The monomer–dimer gas on the maple-leaf lattice with two types of bond

The infinite maple-leaf lattice has sites A to F in each cell (r₁,r₂). With a bare letter meaning cell 0, the bonds of type 1 are the translates of A–B, A–C, A–F(0,−1), B–C, B–E(−1,0), C–D, D–E, D–F and E–F; those of type 2 are the translates of A–D, A–E(0,−1), B–D(−1,0), B–F(0,−1), C–E(−1,0) and C–F. Dimers cover bonds, no two sharing a site, with activity z on type 1 and 2z on type 2, where z = 1/4. Bound the pressure p = lim (ln Z)/N per site.

Bounds are rounded outwards (lower ones down, upper ones up). Gaps and percentages come from the printed numbers.

By Heilmann–Lieb the matching polynomial's roots are real, with squares x ≤ 4×6 = 24, as a path continues along bonds of total weight at most 6. So p is the mean of g(x) = ½ ln(1 + (1/4)x), whose derivatives alternate in sign. By Godsil, ⟨xᵏ⟩ counts closed walks of length 2k on the tree of self-avoiding paths, each outward step weighted by its activity over z.

From any site, the paths of 1, 2, … steps weigh 7, 38, 194, 962, 4740, and the closed walks of 2, 4, … steps 7, 7² + 3×6 + 2×2×5 = 87, 7³ + 2×7×38 + 3×6² + 2×2×5² + 194 = 1277, then 20287 and 337487.
With eight rings of 3 bonds per cell, of total weight 14, the mean first departs from that on the tree of all non-reversing paths at k = 3: 1291 − 6×14/6 = 1277.

For k = 0, 1, …, the moments mₖ = ⟨xᵏ⟩ begin 1, 7, 87, 1277, 20287, 337487, 5786065, 101330159. The means of (24 − x)xᵏ begin 17, 81, 811, 10361, 149401, 2313623.

A Gauss, Radau or Lobatto rule replaces the spectrum by a few weighted nodes with the same moments up to order K, fixing none, one or both ends of x's range as nodes. The others are the roots of a polynomial that is orthogonal under the weight which vanishes at those ends. The rule integrates a Hermite interpolant of g, whose remainder has one sign, so rules with a node at 0 give lower bounds and the others upper bounds.
K = 1: Lobatto gives (17/24) g(0) + (7/24) g(24), so p ≥ 0.283.
   Gauss gives g(7), so p ≤ 0.506.
K = 2: Radau gives (38/87) g(0) + (49/87) g(87/7), so p ≥ 0.397.
   Radau gives (289/327) g(81/17) + (38/327) g(24) ≈ 0.347 + 0.113, so p ≤ 0.460.
K = 3: Lobatto gives 0.3712 g(0) + 0.57837 g(811/81) + 0.05038 g(24) ≈ 0 + 0.3625 + 0.0490, so p ≥ 0.411.
   Gauss, from the roots of 19x² − 334x + 685, gives 0.6394 g(2.371) + 0.3606 g(15.21) ≈ 0.149 + 0.283, so p ≤ 0.432.
K = 4: Radau, from the roots of 137x² − 3091x + 13424, gives 0.27607 g(0) + 0.46977 g(5.8703) + 0.25416 g(16.692) ≈ 0 + 0.2122 + 0.2088, so p ≥ 0.4210.
   Radau, from the roots of 3613x² − 55223x + 90760, gives 0.57575 g(1.873) + 0.40236 g(13.41) + 0.021890 g(24) ≈ 0.1106 + 0.2959 + 0.0213, so p ≤ 0.4278.
K = 5: Lobatto, from the roots of 18152x² − 369871x + 1381389, gives 0.2487 g(0) + 0.4455 g(4.925) + 0.296365 g(15.4510) + 0.009446 g(24) ≈ 0 + 0.17877 + 0.23437 + 0.00919, so p ≥ 0.4223.
   Gauss, from the roots of 1853x³ − 51114x² + 345166x − 335525, gives 0.45653 g(1.1644) + 0.35328 g(8.8519) + 0.190186 g(17.5682) ≈ 0.05832 + 0.20617 + 0.16022, so p ≤ 0.4248.

Gaps are relative to the last row's midpoint, p ≈ 0.424, and some odd K are skipped.
K | p ≥ | p ≤ | gap/p
6 | 0.42340 | 0.42427 | 0.21%
7 | 0.42357 | 0.42389 | 0.075%
8 | 0.42371 | 0.42384 | 0.031%
10 | 0.423753 | 0.423771 | 0.0042%
12 | 0.4237590 | 0.4237616 | 0.00061%
These rules and 12 exact moments took 0.6 s. The Mayer series begins 7/8 − 87/64 + 1277/384 − 20287/2048 ≈ −7.065, with growing terms. Over a range of z, K = 8 gives:
z | p ≥ | p ≤
1/16 | 0.164270 | 0.164272
1/8 | 0.272978 | 0.272985
1/4 | 0.42371 | 0.42384
1/2 | 0.6154 | 0.6166
1 | 0.8422 | 0.8479
5/2 | 1.180 | 1.206

The covered share of the sites is ρ = ⟨zx/(1 + zx)⟩. Its derivatives in x alternate too, and the rules without the top node are Padé approximants. These are the first few.
ρ ≤ 7z/(1 + 7z) ≤ 0.6364
ρ ≥ 49z/(7 + 87z) ≥ 0.4260
ρ ≤ (133z + 685z²)/(19 + 334z + 685z²) ≤ 0.5235
ρ ≥ (959z + 9718z²)/(137 + 3091z + 13424z²) ≥ 0.4844
ρ ≤ (12971z + 196587z² + 335525z³)/(1853 + 51114z + 345166z² + 335525z³) ≤ 0.5012
K = 12 gives 0.496282 ≤ ρ ≤ 0.496310. The Bethe approximation, which ignores rings, gives p ≈ 0.42464, and that lies 0.21% of p above the upper bound.